# Squares built from the electrons' equations of motion: 5 electrons in 5 orbitals of the radical [CH]1C=NC1

The radical C₃H₄N (SMILES [CH]1C=NC1, with its heavy atoms numbered from the left). Bond lengths in Å: C1–C2 1.39; C2–N 1.33; C4–H7 1.09. We keep 5 electrons in 5 atom-centred combinations of ROHF/6-31G orbitals of the doublet, and freeze the other 24. They are 1 = sp(C4→H7), 2 = s(H7), 3 = p(C2), 4 = p(N), 5 = p(C1). Only the Coulomb integrals (pp|qq) are kept, and the mean field of the others is included in h. Off-diagonal elements of h that are smaller than 20 millihartree are dropped.

H = Σ h_pq E_pq + ½ Σ (pq|rs) (E_pq E_rs − δ_qr E_ps), where E_pq = a†_p↑ a_q↑ + a†_p↓ a_q↓. It is defined by these rounded integrals, in units of 10 millihartree, with h_pq = h_qp and (pq|rs) = (qp|rs) = (rs|pq). Any others are zero.
h11 = −184, h22 = −149, h33 = −146, h44 = −162, h55 = −145, h12 = −41, h14 = −8, h15 = −8, h24 = 2, h34 = −15, h35 = −14
(11|11) = 81, (11|22) = 50, (11|33) = 23, (11|44) = 31, (11|55) = 29, (22|22) = 82, (22|33) = 18, (22|44) = 23, (22|55) = 22, (33|33) = 62, (33|44) = 34, (33|55) = 32, (44|44) = 70, (44|55) = 24, (55|55) = 59

Proved bounds are rounded outwards, and the gaps between them come from the printed numbers. Means, estimates and other approximate numbers below are rounded one at a time, so a list of them can miss its exact total in the last digit, and one that shows as zero may just be small. The bounds and gains that are used to compare choices come from unrounded coefficients, so a proof with rounded ones can differ from them. Choices that are combined are tuned again together, so their gains do not simply add.

The aim is to bound the lowest energy E of 5 electrons from below, with one pair of squares for each spin orbital. Write a1 = a_1↑, s1↓ = 2 a†_1↓ a_1↓ − 1, z1 = E_11 − 1, T12 = E_12 + E_21 and |A|² = A†A. In these terms,
H = −500 − 10.5 z1 + 5 z2 − 8 z3 − 15 z4 − 8.5 z5 − 41 T12 − 8 T14 − 8 T15 + 2 T24 − 15 T34 − 14 T35 + 40.5 z1² + 41 z2² + 31 z3² + 35 z4² + 29.5 z5² + 50 z1 z2 + 23 z1 z3 + 31 z1 z4 + 29 z1 z5 + 18 z2 z3 + 23 z2 z4 + 22 z2 z5 + 34 z3 z4 + 32 z3 z5 + 24 z4 z5

## A trial state

For an upper bound use a Gutzwiller state ψ. Start from the determinant with these molecular orbitals, given as unnormalized combinations of orbitals 1 to 5:
two electrons in each of (20, 19, −1, 1, 2) and (0, −2, 17, 20, 16)
one up electron in (−1, −1, 2, −18, 20)
Expand it in occupations of the original orbitals, and multiply each term by g_p for every doubly occupied p, with g = (0.95, 0.75, 0.9, 0.45, 0.45).
Summing exactly over its determinants gives, after rounding,
⟨z⟩ ≈ (0.14, −0.14, −0.04, 0.06, −0.02), with the variances (0.41, 0.41, 0.34, 0.22, 0.20)
⟨T12⟩ ≈ 1.94, ⟨T14⟩ ≈ 0.15, ⟨T15⟩ ≈ 0.17, ⟨T24⟩ ≈ −0.03, ⟨T34⟩ ≈ 1.33, ⟨T35⟩ ≈ 1.23
and E ≤ −595.72.

## The squares

The commutator [a_p, H] is a sum of hops h_pq a_q, plus a_p times the potential of the other electrons. Take an operator of that form, with adjustable coefficients:
B_p = (φ_p + Δ_p s_p↓) a_p + Σ f_pq a_q, with φ_p = v_p + Σ Λ_pq z_q, and both sums over q ≠ p.
If B_p were exactly [a_p, H − μN], and removing an electron from p and adding one to it each cost a sharp energy w, measured from the chemical potential μ, then w a_p + B_p and w a_p† − B_p† would both annihilate the ground state. Scaling w and B_p together only changes the weight of their squares, so our w needn't be that energy. So let G_p be (|w a_p + B_p|² + |w a_p† − B_p†|²)/4w, plus the same with the spins exchanged. Its terms with six fermion operators cancel, and expanding gives
G_p = w/2 + ½ Σ f_pq (1 − Λ_pq/2w) T_pq + Δ_p (2 z_p² − 1) + (1 + Δ_p/w) φ_p z_p + (Σ f_pq² + Δ_p² + φ_p²)/2w ≥ 0.
We allow an f_pq only where h_pq isn't zero. Then f_pq + f_qp ≈ 2 h_pq would pay for a whole hop, though it is usually best to pay for only part. Each Δ_p takes 2 Δ_p z_p² out of the repulsion, and the constant is least when w² ≈ Σ f_pq² + Δ_p² + v_p². Whatever hopping is left over can still be bounded by filling levels, and whatever repulsion is left over can be dropped, so long as it stays positive.

## Using only each orbital's own repulsion

Begin with every Λ = 0. For charges that add up to zero, the repulsion is at least about 12.28 Σ z², so equal Δ could be at most about 6.1. Tuning all the coefficients numerically, and keeping the best of five attempts after rounding, gives
w1 = 35.7, B1 = (−4.3 + 4.3 s1↓) a1 − 33.6 a2 − 6.9 a4 − 8 a5
w2 = 36.3, B2 = (6.9 + 11 s2↓) a2 − 34.2 a1 + 1.8 a4
w3 = 14.3, B3 = (0.7 + 4.4 s3↓) a3 − 9.7 a4 − 9.4 a5
w4 = 13.1, B4 = (−2.3 + 9.2 s4↓) a4 − 2.5 a1 + 0.7 a2 − 8.9 a3
w5 = 10.7, B5 = (0.5 + 7.6 s5↓) a5 − 2.4 a1 − 7.1 a3

Expanded and rounded, without the terms that round to zero, these give
G1 ≈ 31.4 − 4.8 z1 − 16.8 T12 − 3.5 T14 − 4 T15 + 8.6 z1²
G2 ≈ 25.6 + 9 z2 − 17.1 T12 + 0.9 T24 + 22 z2²
G3 ≈ 9.8 + 0.9 z3 − 4.9 T34 − 4.7 T35 + 8.8 z3²
G4 ≈ 4.1 − 3.9 z4 − 1.3 T14 + 0.4 T24 − 4.5 T34 + 18.4 z4²
G5 ≈ 3.1 + 0.9 z5 − 1.2 T15 − 3.6 T35 + 15.2 z5²

What the unrounded G leave is
H − Σ G ≈ −574 − 5.7 z1 − 4 z2 − 8.9 z3 − 11.1 z4 − 9.4 z5 − 7.1 T12 − 3.3 T14 − 2.8 T15 + 0.8 T24 − 5.7 T34 − 5.8 T35 + 31.9 z1² + 19 z2² + 22.2 z3² + 16.6 z4² + 14.3 z5² + 50 z1 z2 + 23 z1 z3 + 31 z1 z4 + 29 z1 z5 + 18 z2 z3 + 23 z2 z4 + 22 z2 z5 + 34 z3 z4 + 32 z3 z5 + 24 z4 z5
Exact elimination shows that its quadratic part W(z), before rounding, is nonnegative for charges that add up to zero, so we can drop the square W(z − m), with the tuned centre m = (0.1, −0.14, −0.04, 0.1, −0.02), which has the same sum as z. With the unrounded coefficients, that leaves a constant of at least −539.35 and a matrix of terms in the E_pq whose eigenvalues, rounded down, are −17.85, −10.76, −9.38, −1.28 and 4.53. Filling the lowest gives E ≥ −539.35 − 2·17.85 − 2·10.76 − 9.38 = −605.95.

The lower bound is at most 10.23 below the upper bound. Evaluating each nonnegative part in ψ shows where that slack lies.

| part | slack |
| --- | --- |
| G1 | 0.74 |
| G2 | 0.66 |
| G3 | 0.61 |
| G4 | 1.88 |
| G5 | 1.58 |
| the dropped square W(z − m) | 2.56 |
| the one-electron part, above its minimum | 2.21 |
| rounding of the total and of the rows above | −0.01 |

## Adding the other orbitals' charges

The Δ are limited by the patterns of charges on which W nearly vanishes, and it is smallest on about (−0.8, 1.0, 0.1, −0.1, −0.2). These squares make each charge fluctuate, but say nothing about how different charges are correlated, so the bound acts as if they fluctuated together in the cheapest way. A term Λ_pq lets G_p limit the covariance of z_p and z_q, so it should help most where the covariance that the bound assumes is furthest from that in ψ. The table has every pair. The last column is the gain from allowing that pair's two Λ (computed, allowing several squares for each orbital, and not proved).

| pair | covariance that the bound assumes | in ψ | gain |
| --- | --- | --- | --- |
| 1–2 | −0.37 | −0.40 | 0.67 |
| 1–3 | 0.33 | 0.00 | 0.80 |
| 1–4 | −0.21 | 0.00 | 0.65 |
| 1–5 | −0.18 | 0.00 | 0.48 |
| 2–3 | −0.23 | −0.01 | 0.46 |
| 2–4 | 0.15 | 0.00 | 0.43 |
| 2–5 | 0.11 | 0.00 | 0.33 |
| 3–4 | −0.23 | −0.18 | 0.67 |
| 3–5 | −0.22 | −0.16 | 0.65 |
| 4–5 | 0.14 | −0.04 | 1.01 |

A pair can help with others though not alone, so we start from all those in the table, and leave out each in turn, smallest gain first, if 90% of their combined gain remains. With several squares still allowed, all the pairs in the table would together gain about 2.78, and 1–2, 1–3 and 4–5 alone give 2.59 of that. Tuning again as before, with just one G for each orbital, gives
w1 = 57.8, B1 = (−7 + 11.2 s1↓ + 1.7 z2 − 1.4 z3) a1 − 53.1 a2 − 10.3 a4 − 11.9 a5
w2 = 34.3, B2 = (5.9 + 18.4 s2↓ + 21.4 z1) a2 − 21.9 a1 + 1.7 a4
w3 = 28, B3 = (1.6 + 8.3 s3↓ − 0.6 z1) a3 − 19 a4 − 18.8 a5
w4 = 10.1, B4 = (−2.1 + 7.1 s4↓ − 4.4 z5) a4 − 1.8 a1 + 0.5 a2 − 6.8 a3
w5 = 7.3, B5 = (0.7 + 5.2 s5↓ − 3.2 z4) a5 − 1.5 a1 − 4.9 a3

Expanded and rounded, without the terms that round to zero, these give
G1 ≈ 45.7 − 8.4 z1 − 0.2 z2 + 0.2 z3 − 26.2 T12 − 5.2 T14 − 6 T15 + 22.4 z1² + 2 z1 z2 − 1.7 z1 z3
G2 ≈ 11.2 + 3.7 z1 + 9.1 z2 − 7.5 T12 + 0.9 T24 + 6.7 z1² + 36.8 z2² + 32.9 z1 z2
G3 ≈ 19.7 + 2.1 z3 − 9.5 T34 − 9.4 T35 + 16.6 z3² − 0.8 z1 z3
G4 ≈ 3.1 − 3.6 z4 + 0.9 z5 − 0.9 T14 + 0.3 T24 − 3.4 T34 + 14.2 z4² + z5² − 7.5 z4 z5
G5 ≈ 2.1 − 0.3 z4 + 1.2 z5 − 0.8 T15 − 2.5 T35 + 0.7 z4² + 10.4 z5² − 5.5 z4 z5

What the unrounded G leave is
H − Σ G ≈ −582 − 5.8 z1 − 3.9 z2 − 10.2 z3 − 11.1 z4 − 10.6 z5 − 7.3 T12 − 2 T14 − 1.3 T15 + 0.9 T24 − 2.1 T34 − 2.2 T35 + 11.4 z1² + 4.2 z2² + 14.4 z3² + 20.1 z4² + 18.1 z5² + 15.1 z1 z2 + 25.4 z1 z3 + 31 z1 z4 + 29 z1 z5 + 18 z2 z3 + 23 z2 z4 + 22 z2 z5 + 34 z3 z4 + 32 z3 z5 + 37 z4 z5
Exact elimination shows that its quadratic part W(z), before rounding, is nonnegative for charges that add up to zero, so we can drop the square W(z − m), with the tuned centre m = (0.1, −0.15, −0.05, 0.12, −0.02), which has the same sum as z. With the unrounded coefficients, that leaves a constant of at least −549.52 and a matrix of terms in the E_pq whose eigenvalues, rounded down, are −12.37, −10.06, −9.04, −5.69 and 4.66. Filling the lowest gives E ≥ −549.52 − 2·12.37 − 2·10.06 − 9.04 = −603.42.

The lower bound is at most 7.70 below the upper bound. Evaluating each nonnegative part in ψ shows where that slack lies.

| part | slack |
| --- | --- |
| G1 | 0.98 |
| G2 | 0.62 |
| G3 | 1.22 |
| G4 | 1.96 |
| G5 | 1.45 |
| the dropped square W(z − m) | 0.43 |
| the one-electron part, above its minimum | 1.03 |
| rounding of the total and of the rows above | 0.01 |

## Result

So −603.42 ≤ E ≤ −595.72 is proved for this Hamiltonian. The window is 7.70 wide (about 77 millihartree). Diagonalizing in floating point gives E ≈ −596.03, which isn't part of the proof.

# The same method for 5 electrons in 5 orbitals of the radical [CH]1C=NC1 with its C2–N bond stretched to 2.10 Å

The radical C₃H₄N (SMILES [CH]1C=NC1, with its heavy atoms numbered from the left), with its C2–N bond stretched from 1.33 to 2.10 Å. Bond lengths in Å: C1–C2 1.32; C4–H7 1.10. We keep 5 electrons in 5 atom-centred combinations of ROHF/6-31G orbitals of the doublet, and freeze the other 24. They are 1 = sp(C4→H7), 2 = s(H7), 3 = p(C1), 4 = p(C2), 5 = p(N). Only the Coulomb integrals (pp|qq) are kept, and the mean field of the others is included in h. Off-diagonal elements of h that are smaller than 20 millihartree are dropped.

H = Σ h_pq E_pq + ½ Σ (pq|rs) (E_pq E_rs − δ_qr E_ps), where E_pq = a†_p↑ a_q↑ + a†_p↓ a_q↓. It is defined by these rounded integrals, in units of 10 millihartree, with h_pq = h_qp and (pq|rs) = (qp|rs) = (rs|pq). Any others are zero.
h11 = −181, h22 = −149, h33 = −147, h44 = −137, h55 = −149, h12 = −40, h13 = −9, h15 = −10, h34 = −15, h45 = −4
(11|11) = 80, (11|22) = 49, (11|33) = 30, (11|44) = 21, (11|55) = 32, (22|22) = 81, (22|33) = 22, (22|44) = 17, (22|55) = 24, (33|33) = 63, (33|44) = 33, (33|55) = 22, (44|44) = 61, (44|55) = 23, (55|55) = 69

The aim is to bound the lowest energy E of 5 electrons from below, with one pair of squares for each spin orbital. Write a1 = a_1↑, s1↓ = 2 a†_1↓ a_1↓ − 1, z1 = E_11 − 1, T12 = E_12 + E_21 and |A|² = A†A. In these terms,
H = −490 − 9 z1 + 3.5 z2 − 8.5 z3 − 12.5 z4 − 13.5 z5 − 40 T12 − 9 T13 − 10 T15 − 15 T34 − 4 T45 + 40 z1² + 40.5 z2² + 31.5 z3² + 30.5 z4² + 34.5 z5² + 49 z1 z2 + 30 z1 z3 + 21 z1 z4 + 32 z1 z5 + 22 z2 z3 + 17 z2 z4 + 24 z2 z5 + 33 z3 z4 + 22 z3 z5 + 23 z4 z5

## A trial state

For an upper bound use a Gutzwiller state ψ. Start from the determinant with these molecular orbitals, given as unnormalized combinations of orbitals 1 to 5:
two electrons in each of (50, 49, 5, −3, 12) and (1, −3, 37, 50, 5)
one up electron in (−3, −9, −6, −1, 50)
Expand it in occupations of the original orbitals, and multiply each term by g_p for every doubly occupied p, with g = (0.95, 0.7, 0.75, 0.5, 0.6).
Summing exactly over its determinants gives, after rounding,
⟨z⟩ ≈ (0.12, −0.13, −0.05, 0.05, 0.01), with the variances (0.40, 0.40, 0.28, 0.28, 0.02)
⟨T12⟩ ≈ 1.91, ⟨T13⟩ ≈ 0.23, ⟨T15⟩ ≈ 0.28, ⟨T34⟩ ≈ 1.76, ⟨T45⟩ ≈ 0.14
and E ≤ −578.04.

## Using only each orbital's own repulsion

Begin with every Λ = 0. For charges that add up to zero, the repulsion is at least about 13.097 Σ z², so equal Δ could be at most about 6.5. Tuning all the coefficients numerically, and keeping the best of five attempts after rounding, gives
w1 = 33.9, B1 = (−2.4 + 4.1 s1↓) a1 − 31.1 a2 − 8 a3 − 9.8 a5
w2 = 29.2, B2 = (6 + 10.8 s2↓) a2 − 26.8 a1
w3 = 19.3, B3 = (1.2 + 7.9 s3↓) a3 − 4.5 a1 − 17 a4
w4 = 13, B4 = (−1.2 + 4.9 s4↓) a4 − 11.5 a3 − 3.6 a5
w5 = 13.5, B5 = (−1.6 + 12.4 s5↓) a5 − 3.9 a1 − 3.8 a4

Expanded and rounded, without the terms that round to zero, these give
G1 ≈ 29.8 − 2.7 z1 − 15.6 T12 − 4 T13 − 4.9 T15 + 8.2 z1²
G2 ≈ 18.7 + 8.2 z2 − 13.4 T12 + 21.6 z2²
G3 ≈ 11.4 + 1.7 z3 − 2.3 T13 − 8.5 T34 + 15.8 z3²
G4 ≈ 8.2 − 1.7 z4 − 5.8 T34 − 1.8 T45 + 9.8 z4²
G5 ≈ 1.2 − 3.1 z5 − 2 T15 − 1.9 T45 + 24.8 z5²

What the unrounded G leave is
H − Σ G ≈ −559.3 − 6.3 z1 − 4.7 z2 − 10.2 z3 − 10.8 z4 − 10.4 z5 − 11.1 T12 − 2.8 T13 − 3.2 T15 − 0.8 T34 − 0.3 T45 + 31.8 z1² + 18.9 z2² + 15.7 z3² + 20.7 z4² + 9.7 z5² + 49 z1 z2 + 30 z1 z3 + 21 z1 z4 + 32 z1 z5 + 22 z2 z3 + 17 z2 z4 + 24 z2 z5 + 33 z3 z4 + 22 z3 z5 + 23 z4 z5
Exact elimination shows that its quadratic part W(z), before rounding, is nonnegative for charges that add up to zero, so we can drop the square W(z − m), with the tuned centre m = (0.06, −0.15, −0.05, 0.06, 0.08), which has the same sum as z. With the unrounded coefficients, that leaves a constant of at least −517.01 and a matrix of terms in the E_pq whose eigenvalues, rounded down, are −18.79, −10.1, −10.03, −8.56 and 5.07. Filling the lowest gives E ≥ −517.01 − 2·18.79 − 2·10.1 − 10.03 = −584.82.

The lower bound is at most 6.78 below the upper bound.

| part | slack |
| --- | --- |
| G1 | 0.87 |
| G2 | 0.94 |
| G3 | 0.30 |
| G4 | 0.42 |
| G5 | 1.01 |
| the dropped square W(z − m) | 2.08 |
| the one-electron part, above its minimum | 1.14 |
| rounding of the total and of the rows above | 0.02 |

## Adding the other orbitals' charges

The Δ are limited by the patterns of charges on which W nearly vanishes, and it is smallest on about (0.2, −0.8, 0.0, −0.4, 1.0). The table has every pair. The last column is the gain from allowing that pair's two Λ (computed, allowing several squares for each orbital, and not proved).

| pair | covariance that the bound assumes | in ψ | gain |
| --- | --- | --- | --- |
| 1–2 | −0.36 | −0.38 | 0.84 |
| 1–3 | −0.36 | −0.01 | 1.15 |
| 1–4 | 0.36 | 0.00 | 1.41 |
| 1–5 | −0.08 | −0.01 | 0.25 |
| 2–3 | 0.29 | 0.00 | 0.88 |
| 2–4 | −0.29 | 0.00 | 0.92 |
| 2–5 | 0.05 | −0.01 | 0.37 |
| 3–4 | −0.30 | −0.27 | 0.19 |
| 3–5 | 0.07 | 0.00 | 0.52 |
| 4–5 | −0.08 | 0.00 | 0.47 |

A pair can help with others though not alone, so we start from all those in the table, and leave out each in turn, smallest gain first, if 90% of their combined gain remains. With several squares still allowed, all the pairs in the table would together gain about 2.77, and 1–2, 1–3 and 1–4 alone give 2.50 of that. Tuning again as before, with just one G for each orbital, gives
w1 = 54.5, B1 = (−4.9 + 6.4 s1↓ − 8.5 z2 − 2.9 z3 − 4.2 z4) a1 − 54 a2 − 12.3 a3 − 14.7 a5
w2 = 21.4, B2 = (4.9 + 10.6 s2↓ + 10.6 z1) a2 − 14.8 a1
w3 = 16.4, B3 = (0.8 + 7.1 s3↓ + 1.7 z1) a3 − 3.4 a1 − 14.3 a4
w4 = 17.1, B4 = (−1.6 + 6.7 s4↓ − 0.4 z1) a4 − 14.9 a3 − 4.7 a5
w5 = 10.5, B5 = (−1.6 + 9.7 s5↓) a5 − 2.8 a1 − 2.9 a4

Expanded and rounded, without the terms that round to zero, these give
G1 ≈ 51.6 − 5.5 z1 + 0.8 z2 + 0.3 z3 + 0.4 z4 − 29.1 T12 − 6.3 T13 − 7.4 T15 + 12.8 z1² + 0.7 z2² + 0.1 z3² + 0.2 z4² − 9.5 z1 z2 − 3.2 z1 z3 − 4.7 z1 z4 + 0.5 z2 z3 + 0.7 z2 z4 + 0.2 z3 z4
G2 ≈ 8.4 + 2.4 z1 + 7.3 z2 − 5.6 T12 + 2.6 z1² + 21.2 z2² + 15.9 z1 z2
G3 ≈ 9.2 + 0.1 z1 + 1.1 z3 − 1.6 T13 − 7.2 T34 + 0.1 z1² + 14.2 z3² + 2.4 z1 z3
G4 ≈ 10.4 − 2.2 z4 − 7.5 T34 − 2.4 T45 + 13.4 z4² − 0.6 z1 z4
G5 ≈ 0.9 − 3.1 z5 − 1.4 T15 − 1.5 T45 + 19.4 z5²

What the unrounded G leave is
H − Σ G ≈ −570.5 − 6.1 z1 − 4.6 z2 − 9.9 z3 − 10.7 z4 − 10.4 z5 − 5.3 T12 − 1.1 T13 − 1.3 T15 − 0.4 T34 − 0.2 T45 + 24.5 z1² + 18.6 z2² + 17.2 z3² + 16.9 z4² + 15.1 z5² + 42.6 z1 z2 + 30.8 z1 z3 + 26.2 z1 z4 + 32 z1 z5 + 21.5 z2 z3 + 16.3 z2 z4 + 24 z2 z5 + 32.8 z3 z4 + 22 z3 z5 + 23 z4 z5
Exact elimination shows that its quadratic part W(z), before rounding, is nonnegative for charges that add up to zero, so we can drop the square W(z − m), with the tuned centre m = (0.06, −0.16, −0.06, 0.09, 0.07), which has the same sum as z. With the unrounded coefficients, that leaves a constant of at least −529.79 and a matrix of terms in the E_pq whose eigenvalues, rounded down, are −12.52, −9.37, −9.34, −8.53 and −1.17. Filling the lowest gives E ≥ −529.79 − 2·12.52 − 2·9.37 − 9.34 = −582.91.

The lower bound is at most 4.87 below the upper bound.

| part | slack |
| --- | --- |
| G1 | 1.05 |
| G2 | 0.64 |
| G3 | 0.24 |
| G4 | 0.54 |
| G5 | 0.78 |
| the dropped square W(z − m) | 1.06 |
| the one-electron part, above its minimum | 0.55 |
| rounding of the total and of the rows above | 0.01 |

## Result

So −582.91 ≤ E ≤ −578.04 is proved for this Hamiltonian. The window is 4.87 wide (about 49 millihartree). Diagonalizing in floating point gives E ≈ −578.16, which isn't part of the proof.

# The same method for 5 electrons in 6 orbitals of the radical cation of Dewar benzene

C₆H₆⁺, the radical cation of Dewar benzene (SMILES C1=CC2C=CC12, with its heavy atoms numbered from the left). Bond lengths in Å: C1–C2, C4–C5 1.35; C2–C3, C3–C4, C5–C6, C1–C6 1.49; C3–C6 1.68. We keep 5 electrons in 6 atom-centred combinations of ROHF/6-31G orbitals of the doublet, and freeze the other 36. They are 1 = p(C1), 2 = p(C2), 3 = sp(C3), 4 = p(C4), 5 = p(C5), 6 = sp(C6). Only the Coulomb integrals (pp|qq) are kept, and the mean field of the others is included in h. Off-diagonal elements of h that are smaller than 20 millihartree are dropped.

H = Σ h_pq E_pq + ½ Σ (pq|rs) (E_pq E_rs − δ_qr E_ps), where E_pq = a†_p↑ a_q↑ + a†_p↓ a_q↓. It is defined by these rounded integrals, in units of 10 millihartree, with h_pq = h_qp and (pq|rs) = (qp|rs) = (rs|pq). Any others are zero.
h11 = −157, h22 = −157, h33 = −168, h44 = −157, h55 = −157, h66 = −168, h12 = −16, h13 = −2, h16 = −4, h23 = −4, h26 = −2, h34 = −4, h35 = −2, h36 = −25, h45 = −16, h46 = −2, h56 = −4
(11|11) = 61, (11|22) = 32, (11|33) = 25, (11|44) = 18, (11|55) = 21, (11|66) = 31, (22|22) = 61, (22|33) = 31, (22|44) = 21, (22|55) = 18, (22|66) = 25, (33|33) = 65, (33|44) = 31, (33|55) = 25, (33|66) = 38, (44|44) = 61, (44|55) = 32, (44|66) = 25, (55|55) = 61, (55|66) = 31, (66|66) = 65

The aim is to bound the lowest energy E of 5 electrons from below, with one pair of squares for each spin orbital. Write a1 = a_1↑, s1↓ = 2 a†_1↓ a_1↓ − 1, z1 = E_11 − 1, T12 = E_12 + E_21 and |A|² = A†A. In these terms,
H = −560 + 0.5 z1 + 0.5 z2 + 14.5 z3 + 0.5 z4 + 0.5 z5 + 14.5 z6 − 16 T12 − 2 T13 − 4 T16 − 4 T23 − 2 T26 − 4 T34 − 2 T35 − 25 T36 − 16 T45 − 2 T46 − 4 T56 + 30.5 z1² + 30.5 z2² + 32.5 z3² + 30.5 z4² + 30.5 z5² + 32.5 z6² + 32 z1 z2 + 25 z1 z3 + 18 z1 z4 + 21 z1 z5 + 31 z1 z6 + 31 z2 z3 + 21 z2 z4 + 18 z2 z5 + 25 z2 z6 + 31 z3 z4 + 25 z3 z5 + 38 z3 z6 + 32 z4 z5 + 25 z4 z6 + 31 z5 z6

## A trial state

For an upper bound use a Gutzwiller state ψ. Start from the determinant with these molecular orbitals, given as unnormalized combinations of orbitals 1 to 6:
two electrons in each of (10, 10, 5, −1, −1, 5) and (−1, −1, 5, 10, 10, 5)
one up electron in (−11, −11, 20, −11, −11, 20)
Expand it in occupations of the original orbitals, and multiply each term by g_p for every doubly occupied p, with g = (0.65, 0.65, 0.8, 0.65, 0.65, 0.8).
Summing exactly over its determinants gives, after rounding,
⟨z⟩ ≈ (−0.10, −0.10, −0.29, −0.10, −0.10, −0.29), with the variances (0.33, 0.33, 0.37, 0.33, 0.33, 0.37)
⟨T12⟩ ≈ 1.66, ⟨T13⟩ ≈ 0.34, ⟨T16⟩ ≈ 0.34, ⟨T23⟩ ≈ 0.34, ⟨T26⟩ ≈ 0.34, ⟨T34⟩ ≈ 0.34, ⟨T35⟩ ≈ 0.34, ⟨T36⟩ ≈ 1.40, ⟨T45⟩ ≈ 1.66, ⟨T46⟩ ≈ 0.34, ⟨T56⟩ ≈ 0.34
and E ≤ −614.98.

## Using only each orbital's own repulsion

Begin with every Λ = 0. For charges that add up to zero, the repulsion is at least about 10.3 Σ z², so equal Δ could be at most about 5.2. Tuning all the coefficients numerically, and keeping the best of five attempts after rounding, gives
w1 = 13.2, B1 = (3.3 + 6.3 s1↓) a1 − 10.9 a2 − 2.2 a3 − 2.2 a6
w2 = 13.2, B2 = (3.3 + 6.3 s2↓) a2 − 10.9 a1 − 2.2 a3 − 2.2 a6
w3 = 9.4, B3 = (2.2 + 3.9 s3↓) a3 − 1.6 a1 − 1.6 a2 − 1.6 a4 − 1.6 a5 − 7.9 a6
w4 = 13.2, B4 = (3.3 + 6.3 s4↓) a4 − 2.2 a3 − 10.9 a5 − 2.2 a6
w5 = 13.2, B5 = (3.3 + 6.3 s5↓) a5 − 2.2 a3 − 10.9 a4 − 2.2 a6
w6 = 9.4, B6 = (2.2 + 3.9 s6↓) a6 − 1.6 a1 − 1.6 a2 − 7.9 a3 − 1.6 a4 − 1.6 a5

Expanded and rounded, without the terms that round to zero, these give
G1 ≈ 7.1 + 4.9 z1 − 5.5 T12 − 1.1 T13 − 1.1 T16 + 12.6 z1²
G2 ≈ 7.1 + 4.9 z2 − 5.5 T12 − 1.1 T23 − 1.1 T26 + 12.6 z2²
G3 ≈ 5.7 + 3.1 z3 − 0.8 T13 − 0.8 T23 − 0.8 T34 − 0.8 T35 − 4 T36 + 7.8 z3²
G4 ≈ 7.1 + 4.9 z4 − 1.1 T34 − 5.5 T45 − 1.1 T46 + 12.6 z4²
G5 ≈ 7.1 + 4.9 z5 − 1.1 T35 − 5.5 T45 − 1.1 T56 + 12.6 z5²
G6 ≈ 5.7 + 3.1 z6 − 0.8 T16 − 0.8 T26 − 4 T36 − 0.8 T46 − 0.8 T56 + 7.8 z6²

What the unrounded G leave is
H − Σ G ≈ −599.8 − 4.4 z1 − 4.4 z2 + 11.4 z3 − 4.4 z4 − 4.4 z5 + 11.4 z6 − 5.1 T12 − 0.1 T13 − 2.1 T16 − 2.1 T23 − 0.1 T26 − 2.1 T34 − 0.1 T35 − 17.1 T36 − 5.1 T45 − 0.1 T46 − 2.1 T56 + 17.9 z1² + 17.9 z2² + 24.7 z3² + 17.9 z4² + 17.9 z5² + 24.7 z6² + 32 z1 z2 + 25 z1 z3 + 18 z1 z4 + 21 z1 z5 + 31 z1 z6 + 31 z2 z3 + 21 z2 z4 + 18 z2 z5 + 25 z2 z6 + 31 z3 z4 + 25 z3 z5 + 38 z3 z6 + 32 z4 z5 + 25 z4 z6 + 31 z5 z6
Exact elimination shows that its quadratic part W(z), before rounding, is nonnegative for charges that add up to zero, so we can drop the square W(z − m), with the tuned centre m = (−0.17, −0.17, −0.16, −0.17, −0.17, −0.16), which has the same sum as z. With the unrounded coefficients, that leaves a constant of at least −445.06 and a matrix of terms in the E_pq whose eigenvalues, rounded down, are −40.96, −36.6, −34.38, −26.76, −26.4 and −4.18. Filling the lowest gives E ≥ −445.06 − 2·40.96 − 2·36.6 − 34.38 = −634.56.

The lower bound is at most 19.58 below the upper bound.

| part | slack |
| --- | --- |
| G1 | 1.08 |
| G2 | 1.08 |
| G3 | 1.77 |
| G4 | 1.08 |
| G5 | 1.08 |
| G6 | 1.77 |
| the dropped square W(z − m) | 9.45 |
| the one-electron part, above its minimum | 2.26 |
| rounding of the total and of the rows above | 0.01 |

## Adding the other orbitals' charges

The Δ are limited by the patterns of charges on which W nearly vanishes, and it is smallest on about (0.9, −0.9, 1.0, −0.9, 0.9, −1.0). The table has the ten pairs with the largest (pp|qq) + |h_pq|, and we try no others. The last column is the gain from allowing that pair's two Λ (computed, allowing several squares for each orbital, and not proved).

| pair | covariance that the bound assumes | in ψ | gain |
| --- | --- | --- | --- |
| 1–2 | −0.25 | −0.25 | 0.30 |
| 1–3 | 0.27 | −0.03 | 1.16 |
| 1–6 | −0.27 | −0.03 | 1.14 |
| 2–3 | −0.27 | −0.03 | 1.14 |
| 2–6 | 0.27 | −0.03 | 1.16 |
| 3–4 | −0.27 | −0.03 | 1.14 |
| 3–5 | 0.27 | −0.03 | 1.16 |
| 3–6 | −0.29 | −0.25 | 0.48 |
| 4–5 | −0.25 | −0.25 | 0.30 |
| 5–6 | −0.27 | −0.03 | 1.14 |

A pair can help with others though not alone, so we start from all those in the table, and leave out each in turn, smallest gain first, if 90% of their combined gain remains. With several squares still allowed, all the pairs in the table would together gain about 3.93, and 1–3, 2–6, 3–4, 3–5 and 5–6 alone give 3.59 of that. Tuning again as before, with just one G for each orbital, gives
w1 = 14.2, B1 = (3.2 + 6.5 s1↓ − 0.3 z3) a1 − 12 a2 − 2.4 a3 − 2.3 a6
w2 = 14, B2 = (3.1 + 6.4 s2↓ + 0.1 z6) a2 − 11.9 a1 − 2.5 a3 − 2.4 a6
w3 = 13.6, B3 = (2.4 + 5.9 s3↓ − 5.7 z1 + 1.6 z4 − 4.1 z5) a3 − 2.8 a1 − 2.4 a2 − 2.2 a4 − 2.7 a5 − 11.1 a6
w4 = 14.5, B4 = (3.3 + 6.6 s4↓) a4 − 2.5 a3 − 12.3 a5 − 2.5 a6
w5 = 13.5, B5 = (2.9 + 6.2 s5↓ − 0.8 z3 − 0.6 z6) a5 − 2.3 a3 − 11.3 a4 − 2.3 a6
w6 = 16.7, B6 = (4.6 + 7.4 s6↓ − 2.4 z2 + 2.5 z5) a6 − 2.8 a1 − 3.1 a2 − 13.6 a3 − 2.9 a4 − 2.6 a5

Expanded and rounded, without the terms that round to zero, these give
G1 ≈ 7.9 + 4.7 z1 − 0.1 z3 − 6 T12 − 1.2 T13 − 1.2 T16 + 13 z1² − 0.4 z1 z3
G2 ≈ 7.9 + 4.5 z2 − 6 T12 − 1.3 T23 − 1.2 T26 + 12.8 z2² + 0.1 z2 z6
G3 ≈ 7.9 − z1 + 3.4 z3 + 0.3 z4 − 0.7 z5 − 1.7 T13 − 1.2 T23 − T34 − 1.6 T35 − 5.6 T36 + 1.2 z1² + 11.8 z3² + 0.1 z4² + 0.6 z5² − 8.2 z1 z3 − 0.7 z1 z4 + 1.7 z1 z5 + 2.3 z3 z4 − 5.9 z3 z5 − 0.5 z4 z5
G4 ≈ 8.2 + 4.8 z4 − 1.3 T34 − 6.2 T45 − 1.3 T46 + 13.2 z4²
G5 ≈ 7.4 − 0.2 z3 + 4.2 z5 − 0.1 z6 − 1.2 T35 − 5.7 T45 − 1.2 T56 + 12.4 z5² − 1.2 z3 z5 − 0.9 z5 z6
G6 ≈ 9.7 − 0.7 z2 + 0.7 z5 + 6.6 z6 − 1.4 T16 − 1.7 T26 − 6.8 T36 − 1.5 T46 − 1.2 T56 + 0.2 z2² + 0.2 z5² + 14.8 z6² − 0.4 z2 z5 − 3.5 z2 z6 + 3.6 z5 z6

What the unrounded G leave is
H − Σ G ≈ −609 − 3.2 z1 − 3.4 z2 + 11.3 z3 − 4.6 z4 − 3.7 z5 + 8 z6 − 4.1 T12 + 0.9 T13 − 1.5 T16 − 1.6 T23 + 0.9 T26 − 1.7 T34 + 0.7 T35 − 12.7 T36 − 4.2 T45 + 0.7 T46 − 1.6 T56 + 16.3 z1² + 17.5 z2² + 20.7 z3² + 17.2 z4² + 17.3 z5² + 17.7 z6² + 32 z1 z2 + 33.6 z1 z3 + 18.7 z1 z4 + 19.3 z1 z5 + 31 z1 z6 + 31 z2 z3 + 21 z2 z4 + 18.4 z2 z5 + 28.3 z2 z6 + 28.7 z3 z4 + 32 z3 z5 + 38 z3 z6 + 32.5 z4 z5 + 25 z4 z6 + 28.3 z5 z6
Exact elimination shows that its quadratic part W(z), before rounding, is nonnegative for charges that add up to zero, so we can drop the square W(z − m), with the tuned centre m = (−0.13, −0.17, −0.2, −0.16, −0.15, −0.19), which has the same sum as z. With the unrounded coefficients, that leaves a constant of at least −451.76 and a matrix of terms in the E_pq whose eigenvalues, rounded down, are −36.93, −35.43, −34.6, −27.9, −27.24 and −10.02. Filling the lowest gives E ≥ −451.76 − 2·36.93 − 2·35.43 − 34.6 = −631.08.

The lower bound is at most 16.10 below the upper bound.

| part | slack |
| --- | --- |
| G1 | 1.12 |
| G2 | 1.08 |
| G3 | 3.53 |
| G4 | 1.12 |
| G5 | 1.12 |
| G6 | 3.22 |
| the dropped square W(z − m) | 3.39 |
| the one-electron part, above its minimum | 1.52 |

## Result

So −631.08 ≤ E ≤ −614.98 is proved for this Hamiltonian. The window is 16.10 wide (about 161 millihartree). Diagonalizing in floating point gives E ≈ −615.32, which isn't part of the proof.